A ground-state bootstrap for a spin-½ chain with XZX, XX and Z terms

Each site n ∈ ℤ has a spin ½, with Pauli matrices Xₙ, Yₙ, Zₙ, and

H = Σₙ [XₙZₙ₊₁Xₙ₊₂ − 0.5 XₙXₙ₊₁ + 0.5 Zₙ].

Without a trial state, bound ⟨XₙZₙ₊₁Xₙ₊₂⟩ and the energy per site, e, in every translation-invariant ground state.

Bounds are rounded outwards (lower ones down, upper ones up). Widths and percentages come from the printed bounds.

A ground state is stationary and no local operator A can lower its energy, so ⟨[H, A]⟩ = 0 and ⟨A†[H, A]⟩ ≥ 0. Here

[H, Xₙ] = 2i(0.5Yₙ + Xₙ₋₁YₙXₙ₊₁),
[H, Yₙ] = 2i(−0.5Xₙ − 0.5Xₙ₋₁Zₙ − 0.5ZₙXₙ₊₁ + Xₙ₋₂Zₙ₋₁Zₙ − Xₙ₋₁XₙXₙ₊₁ + ZₙZₙ₊₁Xₙ₊₂),
[H, Zₙ] = 2i(0.5Xₙ₋₁Yₙ + 0.5YₙXₙ₊₁ − Xₙ₋₂Zₙ₋₁Yₙ − YₙZₙ₊₁Xₙ₊₂).

A semidefinite program over locally translation-invariant density matrices on four spins gives only ⟨XₙZₙ₊₁Xₙ₊₂⟩ ≥ −1. Each line adds one equation, or the real part of one inequality, rescaled and with its strings translated to the origin. It was picked for its gain and brevity, from up to 12 violated ones tried at that step. Its value at the previous optimum and the program's new bound follow. Any last steps that gained almost nothing are left out.
- A = X₁Y₂: ⟨Z₁ + 3X₁X₂ − Y₁Y₂ + X₁Z₂X₃ − 2X₁Z₂Z₃X₄⟩ = 0 (was −1.00), and now ⟨XₙZₙ₊₁Xₙ₊₂⟩ ≥ −0.975.

Starting afresh from ⟨XₙZₙ₊₁Xₙ₊₂⟩ ≤ 1:
- A = X₁ − 3iY₁: ⟨5Z₁ − 9X₁X₂ + 6X₁X₃ + 28X₁Z₂X₃⟩ ≤ −3 (was 28.00), and now ⟨XₙZₙ₊₁Xₙ₊₂⟩ ≤ 0.161.
- A = Z₂ − 2X₁X₂ − 2Z₁Z₂: ⟨3Z₁ − 2X₁X₂ − Y₁Y₂ − 4X₁X₃ − 8X₁X₂Z₃ + 25X₁Z₂X₃ − 6Z₁X₂X₃ + 2X₁Z₂Z₃X₄ − 4Z₁X₂Z₃X₄⟩ ≤ 0 (was 5.55), and now ⟨XₙZₙ₊₁Xₙ₊₂⟩ ≤ 0.105.
- A = X₁X₂ + Y₁Y₂ − Z₁Z₂: ⟨X₁X₂ + X₁X₃ − X₁X₂Z₃ − 4X₁Z₂X₃ − Z₁X₂X₃ − X₁Z₂X₄ − X₁Z₃X₄⟩ ≥ 0 (was −1.07), and now ⟨XₙZₙ₊₁Xₙ₊₂⟩ ≤ 0.097.
- A = Y₁ + 2iX₂ + 2Y₂: ⟨11Z₁ − 4X₁X₂ + 2Y₁Y₂ + 4Z₁Z₂ + 16X₁X₃ + 8X₁X₂Z₃ + 40X₁Z₂X₃ + 8Z₁X₂X₃ − 4X₁Z₂Z₃X₄⟩ ≤ −8 (was −0.22), and now ⟨XₙZₙ₊₁Xₙ₊₂⟩ ≤ 0.064.

Starting afresh from e ≤ 1.217:
- A = Y₁X₂ − iY₁Y₂: ⟨2Z₁ − 2X₁X₂ + Z₁Z₂ − X₁X₂Z₃ + 4X₁Z₂X₃ + 2X₁Z₂X₃Z₄⟩ ≤ −1 (was 5.99), and now e ≤ 0.269.
- A = Y₁ − Y₁Z₂: ⟨Z₁ − 2X₁X₂ − Z₁Z₂ − 2X₁X₃ + X₁X₂Z₃ + 6X₁Z₂X₃ − 2X₁Z₂X₃Z₄⟩ ≤ 0 (was 5.65), and now e ≤ 0.137.
- A = 2X₁ − iY₁ + Z₁X₂: ⟨4Z₁ − 5X₁X₂ − Y₁Y₂ + 5X₁X₃ + 9X₁Z₂X₃ − 2X₁Z₂X₄ − 2X₁Z₂Z₃X₄⟩ ≤ −3 (was 5.40), and now e ≤ −0.011.

The state may be averaged over complex conjugation and over the Pauli strings that commute with H, which settles many equations. With the remaining ones that fit the window (for single strings A within it), and the inequalities of all A on k adjacent spins, the bounds are as follows. Widths are those of e, relative to the estimate |e| ≈ 1.1533 from the trial state below.

spins | k | equations | ⟨XₙZₙ₊₁Xₙ₊₂⟩ | e | width / |e| | time
3 | 1 | 0 | −1 to 0.127 | −1.225 to 0.122 | 117% | 0.06 s
4 | 2 | 2 | −0.975 to 0.014 | −1.217 to −0.195 | 89% | 0.1 s
5 | 3 | 14 | −0.937 to −0.701 | −1.183 to −1.083 | 8.7% | 0.6 s
6 | 3 | 68 | −0.919 to −0.726 | −1.178 to −1.107 | 6.2% | 8 s

A matrix-product state of bond dimension 32 has ⟨XₙZₙ₊₁Xₙ₊₂⟩ = −0.7748 and proves e ≤ −1.1533. On six spins:

conditions | ⟨XₙZₙ₊₁Xₙ₊₂⟩
equations only | −0.919 to 0.919
equations, k = 1 | −0.919 to 0.084
equations, k = 2 | −0.919 to −0.063
equations, k = 3 | −0.919 to −0.726
e ≤ −1.1533 only | −0.907 to −0.638
equations, k = 3, e ≤ −1.1533 | −0.841 to −0.726

The interval from commutators, of width 0.193, is 1.4 times narrower than the one from the trial energy, of width 0.269. On six spins positivity alone gives e ≥ −1.178, and commutators add nothing to these digits. Without a trial state, the best bounds are −0.919 ≤ ⟨XₙZₙ₊₁Xₙ₊₂⟩ ≤ −0.726 and −1.178 ≤ e ≤ −1.107. They come from the first table's row for six spins. The programs' certificates are not printed.